Casimir bounds for Mn₄ as a triangle with a dangling site

Sites 1, 2, 3 are Mn⁴⁺ (s = 3/2); site 4 is Mn³⁺ (s = 2). H = Σ J Sᵢ·Sⱼ over 4 bonds (model values, cm⁻¹):
J = 30 on 3–4
J = 10 on 1–2, 1–3, 2–3
Bound E₀, the lowest of its 320 energies, by splitting H into solvable pieces.

Bounds are rounded outwards (lower ones down, upper ones up). Gaps, the slack and its shares come from the printed numbers.

If H is a sum of pieces, E₀ is at least the sum of their lowest eigenvalues. S(A) sums the spins on the sites A, so S(A)² = Σ s(s+1) + 2Σ Sᵢ·Sⱼ. Two such spins of sizes a and b, coupled to c (written a ⊗ b → c), have S(A)·S(B) = [c(c+1) − a(a+1) − b(b+1)]/2. Images are under (1 2).

Minimizing each bond, E₀ ≥ −3×10×(3/2)×(3/2 + 1) − 30×(3/2)×(2 + 1) = −247.5. That would need S₃·S(1,2,4) = −2×3.75 − 4.5 = −12, below its minimum −9.

A star is a site with some of its neighbours. A linear program shares the couplings among stars:
  10 S₃·S(1,4) ≥ −10×(3/2)×(7/2 + 1) = −67.5; likewise S₃·S(2,4)
  10 S₁·S₂ ≥ −10×(3/2)×(3/2 + 1) = −37.5
  10 S₃·S₄ ≥ −10×(3/2)×(2 + 1) = −45
Pairs in several pieces get their full J: 3×10 = 30 on 3–4 (and pairs equivalent by symmetry). So E₀ ≥ −2×67.5 − 37.5 − 45 = −217.5. No weights do better: ⟨Sᵢ·Sⱼ⟩ = −3.75 on 1–2; −2.25 on 1–3, 2–3; −4.5 on 3–4 obeys all such inequalities at this energy. But it makes S(1,2,3)² = 11.25 + 2×(−3.75 − 2×2.25) = −5.25, below its minimum 0.75.

Adding triangles:
  5 S(1,2,3)² ≥ 5×(1/2)×(3/2) = 3.75
  30 S₃·S₄ ≥ −30×(3/2)×(2 + 1) = −135
Subtract the squares' s(s+1) terms, 15×3.75 = 56.25. So E₀ ≥ 3.75 − 135 − 56.25 = −187.5.

S(A)², S(B)² and S(A)·S(B) commute, so mixed pieces are solvable too, bonded or not:
  10 S₃·S(1,2,4) + 2 S(1,2,4)² is least at 3/2 ⊗ 3 → 3/2: 10×(−6) + 2×12 = −36
  −4 S₄·S(1,2) + 3 S(1,2)² is least at 2 ⊗ 1 → 3: −4×2 + 3×2 = −2
  20 S₃·S₄ ≥ −20×(3/2)×(2 + 1) = −90
Pairs in several pieces get their full J: 6 + 4 = 10 on 1–2; 4 − 4 = 0 on 1–4; 20 + 10 = 30 on 3–4. Subtract the squares' s(s+1) terms, 10×3.75 + 2×6 = 49.5. So E₀ ≥ −36 − 2 − 90 − 49.5 = −177.5.

Any state's mean energy bounds E₀ from above. A collinear state with 3 down frustrates 1–2 and gives −90 − 2×22.5 + 22.5 = −112.5. In a coupled state Sᵢ acts as gᵢS(A) (projection theorem), with g = 1 at first. Joining A to B adds the energy K times the product S(A)·S(B), where K = Σ J gᵢgⱼ over the bonds between them:
  S₁ with S₂, 3/2 ⊗ 3/2 → 0: product (0 − 3.75 − 3.75)/2 = −3.75, K = 10, energy −37.5.
  S₃ with S₄, 3/2 ⊗ 2 → 1/2: product (0.75 − 3.75 − 6)/2 = −4.5, K = 30, energy −135.
So E₀ ≤ −37.5 − 135 = −172.5, with S = 1/2 carried by S(3,4).

method | certified E₀ | relative gap to −172.50
4 bonds | ≥ −247.50 | 43%
+ 6 stars | ≥ −217.50 | 26%
+ 1 triangle | ≥ −187.50 | 8.7%
3 pieces as above | ≥ −177.50 | 2.9%
SDP, ⟨O†O⟩ ≥ 0 for O linear in the spins (4 moments, <0.1 s) | ≥ −198.56 | 15%
SDP, O quadratic (17 moments, <0.1 s) | ≥ −173.80 | 0.75%
collinear | ≤ −112.50 | 35%
coupled | ≤ −172.50 | 0
diagonalization (blocks ≤ 12, <0.1 s) | −172.5001 to −172.4999 | <0.001%

Uncertified ⟨Sᵢ·Sⱼ⟩, averaged over images, in the ground state (coupled state in brackets): −3.75 (−3.75) on 1–2, 0.00 (0.00) on 1–3, −4.50 (−4.50) on 3–4. The last split's slack, −172.5 + 177.5 = 5, divides among its pieces by how far their means in that state (from unrounded correlations) exceed their minima:
piece | mean | minimum | share with images
10 S₃·S(1,2,4) + 2 S(1,2,4)² | −33.0 | −36 | 60%
−4 S₄·S(1,2) + 3 S(1,2)² | 0.0 | −2 | 40%
20 S₃·S₄ | −90 | −90 | 0%

Diagonalization finds S = 1/2 for the ground state. It puts other total spins, led by 3/2, above −172.331, so at least 0.169 cm⁻¹ higher.